A Delsarte–Yudin test of the axes through a regular simplex with 16 vertices as a ground state of 1/r³ on ℝP¹⁴

N = 16 undirected axes in ℝ¹⁵ act as classical particles. Two at an angle θ have the distance r = sin θ. The energy E sums 1/r³ over all 120 pairs, and E₀ is its minimum. The candidate is the axes through the vectors in ℝ¹⁶ with 1 entry 15 and 15 entries −1, normalized, in the hyperplane of zero sum.

Bounds are rounded outwards (lower ones down, upper ones up).

Each has squared length 240. Moving j of the positive entries, in C(1, j) C(15, j) ways, lowers the dot product by 256j, so the inner product of the unit vectors is 1 − (16/15)j. For axes these inner products are squared.

With t = cos²θ, a pair has f(t) = 1/(1 − t)^(3/2). The zonal polynomials of ℝP¹⁴ are P₁ = (15t − 1)/14, P₂ = (323t² − 102t + 3)/224, P₃ = (3059t³ − 1995t² + 285t − 5)/1344, … Decimals are calculated from unrounded values, and then rounded.
t | partners n | f | P₁ | P₂ | P₃
1/225 | 15 | 1.006703897 | −1/15 | 577/50625 | −0.0028069
So E/N = ½ Σ n f = 7.55027923. The candidate's structure factors S_k = 1 + Σ n P_k are S₁ = 0, S₂ = 3952/3375, S₃ = 0.95790, so it's a 1-design. Any configuration's S_k are sums of squares, and for h = Σ c_k P_k,
2E/N = 16c₀ − h(1) + Σ n (f − h) + Σ_(k≥1) c_k S_k.
A bound needs h ≤ f and c₁, c₂, … ≥ 0.

Equality needs h to touch f at the candidate's value of t, tangentially. That takes degree 1, which the design's strength covers. At t = 1/225, f = 1.006703897 and f′ = 1.516797166, so the tangent is h = 1.101082387 + 1.415677355 P₁. The slack f − h = (t − 1/225)² f⁽²⁾(ξ)/2 is nonnegative, like every derivative of f.

Hence E₀/N ≥ (16c₀ − h(1))/2 ≈ (16 × 1.101082387 − 2.516759742)/2. Both slack sums vanish exactly on the candidate, so it is a ground state, and 7.550279 ≤ E₀/N ≤ 7.550280. Newton's products have no negative coefficient on P₁, P₂, …, so the proof works for every f with nonnegative derivatives: the candidate is universally optimal in Cohn and Kumar's sense.